Ground-state energy in 8 dimensions of matter with the exponential repulsion exp(−6r)

Identical classical particles lie in 8 dimensions at mean density 1, with the pair energy v(r) = exp(−6r). Bound e₀, the infimum of the energy per particle e over all periodic configurations, with any cell and any number of particles in it.

Bounds are rounded outwards (lower ones down, upper ones up). Gaps come from the printed bounds, and shares of the slack are rounded so that they add up.

The potential is a mixture of Gaussians, v = ∫ exp(−τr²) dμ with dμ = 3 exp(−9/τ) dτ/√(πτ³). Each is positive and has a positive transform, so it contributes at least the larger of 0 and [(π/τ)⁴ − 1]/2. So split v at τ = π into the narrow part s and the wide part w, with ŵ(k) = ∫₀^π (π/τ)⁴ exp(−π²k²/τ) dμ. Poisson summation gives
e = b + ½ Σ n s(r) + ½ Σ m ŵ(k),
where n is the mean number of partners at distance r, m ≥ 0 is the Bragg intensity at |k| > 0 (1 for each reciprocal vector of a lattice), and transforms use exp(−2πik·x). Both sums are nonnegative, as in Onsager's argument, so e₀ ≥ b = [ŵ(0) − w(0)]/2 ≈ (0.0746956 − 0.0166815)/2, which rounds down to 0.0290070.

Crystals, with both sums taken over all shells and their tails bounded:
crystal | first two r (n) | ½ Σ n s | first two k (m) | ½ Σ m ŵ | e, at most
E₈ | 1.414 (240), 2 (2160) | 0.002275 | 1.414 (240), 2 (2160) | 0.002024 | 0.033306
D₈ | 1.297 (112), 1.834 (1136) | 0.0035491 | 1.091 (16), 1.542 (368) | 0.0036070 | 0.036164
D₈* | 1.091 (16), 1.542 (368) | 0.004301 | 1.297 (112), 1.834 (1136) | 0.003091 | 0.036399
A₈ | 1.233 (72), 1.743 (756) | 0.0043203 | 1.082 (18), 1.431 (72) | 0.0042029 | 0.037531
A₈* | 1.082 (18), 1.431 (72) | 0.005046 | 1.233 (72), 1.743 (756) | 0.003713 | 0.037766
ℤ⁸ | 1 (16), 1.414 (112) | 0.0086590 | 1 (16), 1.414 (112) | 0.0069763 | 0.044643
Carried to more digits, the first has e ≤ 0.0333058312.

The sums can't both be small. For any radial Schwartz function g, Σ n g(r) − Σ m ĝ(k) = ĝ(0) − g(0), so g ≤ s and ĝ ≥ −ŵ give Cohn and Kumar's bound e₀ ≥ b + [ĝ(0) − g(0)]/2. One shell, the same in r and k, satisfies this identity for every cubic in x = πr² times e⁻ˣ if x² − 9x + 15 = 0 and n = m = eˣ/((1/2)x − 1). The larger root is x = 6.791, so r = 1.4703 and n = 371.5. A cubic can thus gain at most (371.5/2)(1.039×10⁻⁵ + 9.319×10⁻⁶), which rounds up to 0.00367. With x = πr² and y = πk², the transform takes x, x², x³ times e⁻ˣ to 4 − y, 20 − 10y + y², 120 − 90y + 18y² − y³ times e⁻ʸ. So
g = (−0.00295 + 0.0003227x + 0.0009305x² − 0.0001053x³) e⁻ˣ has
ĝ = (0.0043148 − 0.0001507y − 0.0009649y² + 0.0001053y³) e⁻ʸ.
Interval arithmetic proves both inequalities for this pair, which gains 0.0036324: e₀ ≥ 0.03263.

Optimized polynomials, verified in the same way. Gaps are relative to the correlation energy, 0.01541, by which the upper bound undercuts the 0.04872 of uncorrelated particles. The shells (uncertified) are the first with a weight over 0.001 in the relaxed optimum, the cheapest n, m ≥ 0 that obey Poisson's formula to that degree. No configuration need have them.
degree | r (n) | k (m) | lower bound | gap | seconds
3 | 1.47 (372) | 1.47 (372) | 0.032668 | 4.1% | 0.06
7 | 1.425 (262), 2.075 (3546) | 1.425 (262), 2.075 (3546) | 0.033189 | 0.76% | 0.09
11 | 1.417 (245), 2.02 (2488) | 1.417 (245), 2.02 (2488) | 0.0332785 | 0.18% | 0.1
19 | 1.414 (240), 2.002 (2187) | 1.414 (240), 2.002 (2187) | 0.03330379 | 0.013% | 0.2
31 | 1.414 (240), 2 (2161) | 1.414 (240), 2 (2161) | 0.0333057518 | 0.00052% | 0.3
So 0.0333057518 ≤ e₀ ≤ 0.0333058312. Cohn, Kumar, Miller, Radchenko and Viazovska proved the E₈ lattice optimal for every Gaussian, so it is the true ground state here.

On the E₈ crystal, the slack n (s − g)/2 or m (ŵ + ĝ)/2 of the last g is shared as under 0.1% at r = 1.414, 0.1% at r = 2, 0.2% at r = 2.449, under 0.1% at k = 1.414, under 0.1% at k = 2, 0.2% at k = 2.449 and 99.5% farther out.

With the g of degree 31, Σ n (s − g) is at most twice the gap of 7.94×10⁻⁸ in any configuration at least as good as the best crystal here. For r ≤ 1.15, s − g ≥ 0.00012, so a particle averages at most 0.0014 partners there, where an ideal gas has 12. For r ≤ 1.25, s − g ≥ 2.4×10⁻⁵, so a particle averages at most 0.0067 partners there, where an ideal gas has 24. For 1.55 ≤ r ≤ 1.75, s − g ≥ 6.6×10⁻⁷, so a particle averages at most 0.25 partners there, where an ideal gas has 222.